Exactly solvable pieces for the SU(3) Heisenberg model on a 2/7-depleted body-centred cubic lattice, J = (1/3, 1, 1, 1)

SU(3) spins, each with three colours, sit on an infinite body-centred cubic lattice with 2/7 of its sites removed. Its 3D cell has five sites (A1, A2, B1, B2, C), and A2(−1,0,0) is A2 shifted by (−1,0,0) cells. Each cell's twelve bonds form four symmetry classes:
class 1, J₁ = 1/3: A1–A2, A1–A2(−1,0,0), A1–A2(−1,−1,0) (making sheets)
class 2, J₂ = 1: A1–B1, A1–B1(−1,0,0), A1–B1(0,1,0), A2–B2, A2–B2(0,1,0), A2–B2(1,1,0) (making sheets)
class 3, J₃ = 1: B1–B2 (making dimers)
class 4, J₄ = 1: A1–C(0,0,1), A2–C (making three-site paths)
H = Σ J Pᵢⱼ counts each bond once, and Pᵢⱼ swaps two sites' colours. Bound the ground-state energy per site, e.

Decimal bounds are rounded outwards (lower ones down, upper ones up). Gaps and percentages come from the printed numbers.

Let pₖ be the mean of ⟨P⟩ over class k. The classes have 3/5, 6/5, 1/5 and 2/5 bonds per site, so e = (1/5)p₁ + (6/5)p₂ + (1/5)p₃ + (2/5)p₄. An operator inequality on a small piece, averaged over its symmetry copies, constrains p₁, p₂, p₃ and p₄ in any state. Minimizing e under such constraints gives a lower bound. A piece's sites are numbered as listed. The sum C of all swaps within a set equals Σ (column − row) over the boxes of its Young diagram, which has at most three rows, and subsets' diagrams combine by the Littlewood–Richardson rule. Diagrams are given by row lengths, in the order of the C terms.

Single bonds allow −1 ≤ p₁, p₂, p₃, p₄ ≤ 1, so e ≥ −2, with the optimum p = (−1, −1, −1, −1).

Stars.
(a) On the four-arm star {A1, B1, B1(−1,0,0), B1(0,1,0), C(0,0,1)}, P₁₂+P₁₃+P₁₄+P₁₅ = C(1…5) − C(2…5) has minimum −2, at [2,2,1] [2,2] (C = −2, 0) and [3,1,1] [3,1] (C = 0, 2), and next −1, at [4,1] [4] (C = 5, 6). Its bonds 1–2, 1–3, 1–4 (class 2) and 1–5 (class 4) give 3p₂ + p₄ ≥ −2, which the last optimum's −4 violates.
(b) On the seven-arm star {A1, A2, B1, A2(−1,0,0), B1(−1,0,0), B1(0,1,0), C(0,0,1), A2(−1,−1,0)}, P₁₂+P₁₃+P₁₄+P₁₅+P₁₆+P₁₇+P₁₈ = C(1…8) − C(2…8) has minimum −2, at [4,3,1] [4,3] (C = 4, 6), [5,2,1] [5,2] (C = 7, 9) and [6,1,1] [6,1] (C = 12, 14), and next −1. Its bonds 1–2, 1–4, 1–8 (class 1), 1–3, 1–5, 1–6 (class 2) and 1–7 (class 4) give 3p₁ + 3p₂ + p₄ ≥ −2, which the last optimum's −7 violates.
By p₃ ≥ −1, (a) and (b), e = (1/5)p₃ + (1/3)(3p₂ + p₄) + (1/15)(3p₁ + 3p₂ + p₄) ≥ −1/5 − 2/3 − 2/15 = −1, now at p = (0, −1/3, −1, −1).

Complete multipartite pieces.
(c) On the square {A1, B2, A2, B1} (opposite corners first), P₁₃+P₁₄+P₂₃+P₂₄ = C(1…4) − C(3,4) − C(1,2) has minimum −2, at [2,1,1] [2] [1,1] (C = −2, 1, −1) and [2,2] [2] [2] (C = 0, 1, 1), up to swapping like groups of sites, and next 0, for example at [2,1,1] [1,1] [1,1] (C = −2, −1, −1). Its bonds 1–3 (class 1), 1–4, 2–3 (class 2) and 2–4 (class 3) give p₁ + 2p₂ + p₃ ≥ −2, which the last optimum's −5/3 satisfies.
They gain nothing, as p = (0, −1/3, −1, −1) still satisfies all 3 inequalities kept for these pieces. The others are 2p₁ + 2p₂ ≥ −2, from equal weights on the square {A1, B2, A2, A2(−1,−1,0)} (opposite corners first); and 2p₁ + 3p₂ + p₃ ≥ −3, from equal weights on the complete bipartite graph of 2 + 3 sites {A1, B2, A2, B1, A2(−1,−1,0)}.

Trial states give upper bounds.
A group of n sites, antisymmetrized in n colours, has P = −1 inside. Between groups of n and m sites with s colours in common, ⟨P⟩ = s/(nm).
Colour {A1, A2(0,0,1), C(0,0,1)} with 1,2,3, {A2, B1, B2} with 1,2,3, {C, A1(0,0,−1), B1(0,1,−1)} with 1,2,3, {A1(0,0,1), B1(0,1,1), B2(0,1,1)} with 1,2,3 and {A2(0,0,2), C(0,0,2), B2(0,1,2)} with 1,2,3, and repeat by (2,1,3), (1,0,0) and (0,1,0). Then p₁ = 1/3, p₂ = (4 × (−1) + 14 × 1/3)/18 = 1/27, p₃ = (2 × (−1) + 1/3)/3 = −5/9 and p₄ = (4 × (−1) + 2 × 1/3)/6 = −5/9, so e ≤ −2/9 < −0.2222.
Random colours have e = 2/3, and the trial state gains 8/9 on that.

Each row keeps the pieces above it, except in the last column. Gaps run from the exact fractions above to the −2/9 of the trial state, relative to that gain.
pieces added | inequalities kept for these pieces (the strongest for each left side) | e ≥ | gap | e ≥ from these and single bonds
single bonds | 8 | −2.0000 | 200% | −2.0000
stars | 21 | −1.0000 | 88% | −1.0000
complete multipartite pieces | 3 | −1.0000 | 88% | −1.6000
The last column also rests on:
  for complete multipartite pieces, e = (4/5)p₂ + (2/5)p₄ + (1/5)(p₁ + 2p₂ + p₃) ≥ −4/5 − 2/5 − 2/5 = −8/5
Of the inequalities kept in all rows together, 19 aren't printed above, as no bound in the table needs them.

So −1.0000 ≤ e ≤ −0.2222. The trial state leaves slack 4/9 in p₃ ≥ −1, 14/9 in (a) and 23/9 in (b). Multiplied by 1/5, 1/3 and 1/15, that is 11%, 67% and 22% of the gap of 7/9. With e ≤ −2/9, single bonds and the lettered inequalities force p₁ ≥ −0.778; p₂ ≤ 0.445.

With unweighted pieces alone, the bound depends on the number of colours as follows:
colours | inequalities that decide | e ≥
2 | 2p₄ ≥ −1 (two-arm star); 3p₂ + p₄ ≥ −1 (four-arm star); 3p₂ + p₃ ≥ −1 (four-arm star); 3p₁ + 3p₂ + p₄ ≥ −1 (seven-arm star) | −1/2
3 | p₃ ≥ −1 (bond); 3p₂ + p₄ ≥ −2 (four-arm star); 3p₁ + 3p₂ + p₄ ≥ −2 (seven-arm star) | −1
4 | p₃ ≥ −1 (bond); 3p₂ + p₄ ≥ −3 (four-arm star); 3p₁ + 3p₂ + p₄ ≥ −3 (seven-arm star) | −7/5
5 | p₂ ≥ −1 (bond); p₃ ≥ −1 (bond); p₄ ≥ −1 (bond); 3p₁ + 3p₂ + p₄ ≥ −4 (seven-arm star) | −9/5
6 | p₂ ≥ −1 (bond); p₃ ≥ −1 (bond); p₄ ≥ −1 (bond); 3p₁ + 3p₂ + p₄ ≥ −5 (seven-arm star) | −28/15
8 | p₁ ≥ −1 (bond); p₂ ≥ −1 (bond); p₃ ≥ −1 (bond); p₄ ≥ −1 (bond) | −2